Cutting a 12-site piece of the triangular lattice into fragments: lower bounds in the attractive Hubbard model

The sites, with one orbital each, lie on a triangular grid:

 1   2   3   4   5
   6       7       8
     9  10      11
      12

The 15 nearest-neighbour bonds are 1–2–3–4–5, 9–10, 1–6, 2–6, 3–7, 4–7, 5–8, 6–9, 7–10, 8–11, 9–12 and 10–12. The Hamiltonian is H = −t Σ hᵢⱼ + U Σ nᵢ↑nᵢ↓, where hᵢⱼ = Σσ (c†ᵢσ cⱼσ + h.c.) hops along a bond. Here t = −1 and U = −6, so energies are in units of |t|.

We bound E₀, the lowest energy of this finite lattice model with eight electrons, using interacting pieces of at most six sites.

Bounds are rounded outwards (lower ones down, upper ones up, after a tiny safety margin that can shift even round values). Gaps and percentages come from the printed numbers.

From above, the best determinant found gives −27.331 and a Lanczos vector of spin 0 over 245,025 determinants gives E₀ ≤ −28.746, with a hopping energy of −8.47. For a lower bound, put xᵢ = nᵢ − 1 and qᵢ = xᵢ²/2. Since Σxᵢ = −4, the on-site terms equal −6Σqᵢ + 12, and any multiple μ(Σxᵢ + 4) can be subtracted. If H is cut into pieces, E₀ is at least the sum of their lowest eigenvalues, each taken over all electron numbers N and spins S (Anderson's bound).

Start with the stars (a site and its neighbours). A piece that lies inside a larger one is dropped. Each term is shared equally among those of the nine pieces that contain it. Here μ = −0.6, which leaves a constant of 14.4. Like pieces share a row.

piece | how many | N, S | energy ≥
0.5(h₁₂ + h₁₆ + h₂₃ + h₂₆) − 3q₁ − 2(q₂ + q₆) − 1.5q₃ + 0.3x₁ + 0.2(x₂ + x₆) + 0.15x₃ | 2 | 2, 0 | −5.438
0.5(h₁₂ + h₁₆ + h₂₆ + h₆₉) − 3q₁ − 2(q₂ + q₆ + q₉) + 0.3x₁ + 0.2(x₂ + x₆ + x₉) | 2 | 2, 0 | −5.686
0.5h₂₃ + (1/3)(h₃₄ + h₃₇ + h₄₇) − 2q₂ − 1.5(q₃ + q₄ + q₇) + 0.2x₂ + 0.15(x₃ + x₄ + x₇) | 3 | 2, 0 | −4.179
0.5(h₄₅ + h₅₈) − 1.5q₄ − 2q₅ − 3q₈ + 0.15x₄ + 0.2x₅ + 0.3x₈ | 1 | 2, 0 | −4.120
0.5h₅₈ + h₈,₁₁ − 2q₅ − 3q₈ − 6q₁₁ + 0.2x₅ + 0.3x₈ + 0.6x₁₁ | 1 | 2, 0 | −6.762

So E₀ ≥ 14.4 − 2×5.438 − 2×5.686 − 3×4.179 − 4.120 − 6.762 = −31.267. The pieces' ground states disagree: ⟨h₃₄⟩ is −0.57 in {2, 3, 4, 7} but 0.08 in {3, 4, 7, 10} (the symmetry-averaged trial state has −0.48), and ⟨q₃⟩ is 0.396 in {2, 3, 4, 7} but 0.477 in {3, 4, 7, 10} (the trial state has 0.435). Moving a little of a term to the piece where it contributes the higher energy raises the sum.

The next table tunes the shares, then adds a free-electron piece that spans the whole graph (its minimum is −Σ|one-electron levels|), and then lets overlapping pieces trade terms Sᵢ·Sⱼ, xᵢxⱼ and longer hops that cancel in the sum. Each entry has its own tuned μ.

pieces | how many | sites in each | equal | tuned | free piece | trades | gap/hopping energy | seconds
bonds | 15 | 2 | −37.549 | −36.926 | −33.505 | −33.505 | 56% | 1.1
stars | 9 | 3–4 | −31.194 | −29.797 | −29.797 | −29.649 | 11% | 1.3
connected triples | 19 | 3 | −34.297 | −30.909 | −30.909 | −30.651 | 22% | 2.4
connected sets of four | 27 | 4 | −33.055 | −29.729 | −29.729 | −29.506 | 9.0% | 8.8
bonds with all their neighbours | 10 | 4–6 | −30.562 | −29.144 | −29.144 | −29.039 | 3.5% | 19

For the bonds with all their neighbours, the three steps remove 78%, 0% and 6% of the equal shares' gap.

Here is a whole certificate on the bonds with all their neighbours, with the shares from the column “tuned” rounded. Here μ = −0.41, which leaves a constant of 13.64. Copies are images under the symmetry (1↔12, 2↔10, 3↔7, 6↔9). A piece's slack is its mean in the symmetry-averaged trial state less its bound.

piece | copies | N, S | energy ≥ | slack
0.69h₁₂ + 0.32h₁₆ + h₂₃ + 0.49h₂₆ + 0.51h₃₄ + 0.47h₃₇ + 0.13h₄₇ − 3.14q₁ − 5.99q₂ − 5.75q₃ − 0.51q₄ + 0.12q₆ − 0.16q₇ + 0.21x₁ + 0.28x₂ + 0.27x₃ + 0.08(x₄ + x₇) + 0.12x₆ | 2 | 5, 1/2 | −9.268 | 0.117
−0.01(q₁ + q₂ + q₆) | 2 | tie, 0 to 6 electrons | −0.016 | 0.003
0.31(h₁₂ + h₁₀,₁₂) + 0.68(h₁₆ + h₉,₁₂) + 0.51(h₂₆ + h₉,₁₀) + h₆₉ − 2.85(q₁ + q₁₂) − 6.11(q₆ + q₉) + 0.2(x₁ + x₁₂) + 0.13(x₂ + x₁₀) + 0.29(x₆ + x₉) | 1 | 4, 0 | −10.644 | 0.068
−0.01q₃ − 0.02q₄ | 2 | tie, 0 to 4 electrons | −0.016 | 0.003
−0.01(q₃ + q₇) | 1 | tie, 0 to 4 electrons | −0.011 | 0.002
0.36(h₃₄ + h₄₇) + 0.06h₃₇ + 0.8h₄₅ + 0.44h₅₈ − 0.07(q₃ + q₇) − 4.99q₄ − 4.16q₅ − 0.72q₈ + 0.06(x₃ + x₇) + 0.25x₄ + 0.24x₅ + 0.07x₈ | 1 | 2, 0 | −5.973 | 0.103
0.2h₄₅ + 0.56h₅₈ + h₈,₁₁ + 0.05q₄ − 1.84q₅ − 5.28q₈ − 6q₁₁ + 0.17x₅ + 0.34x₈ + 0.41x₁₁ | 1 | 4, 0 | −7.600 | 0.023

So E₀ ≥ 13.64 − 2×9.268 − 2×0.016 − 10.644 − 2×0.016 − 0.011 − 5.973 − 7.600 = −29.188. The slacks of all copies add up to 0.442, which is this certificate's gap, and 53% of that lies in the piece on {1, 2, 3, 4, 6, 7} and its image. The best entry in the table of all the cuts gives −29.039 ≤ E₀ ≤ −28.746.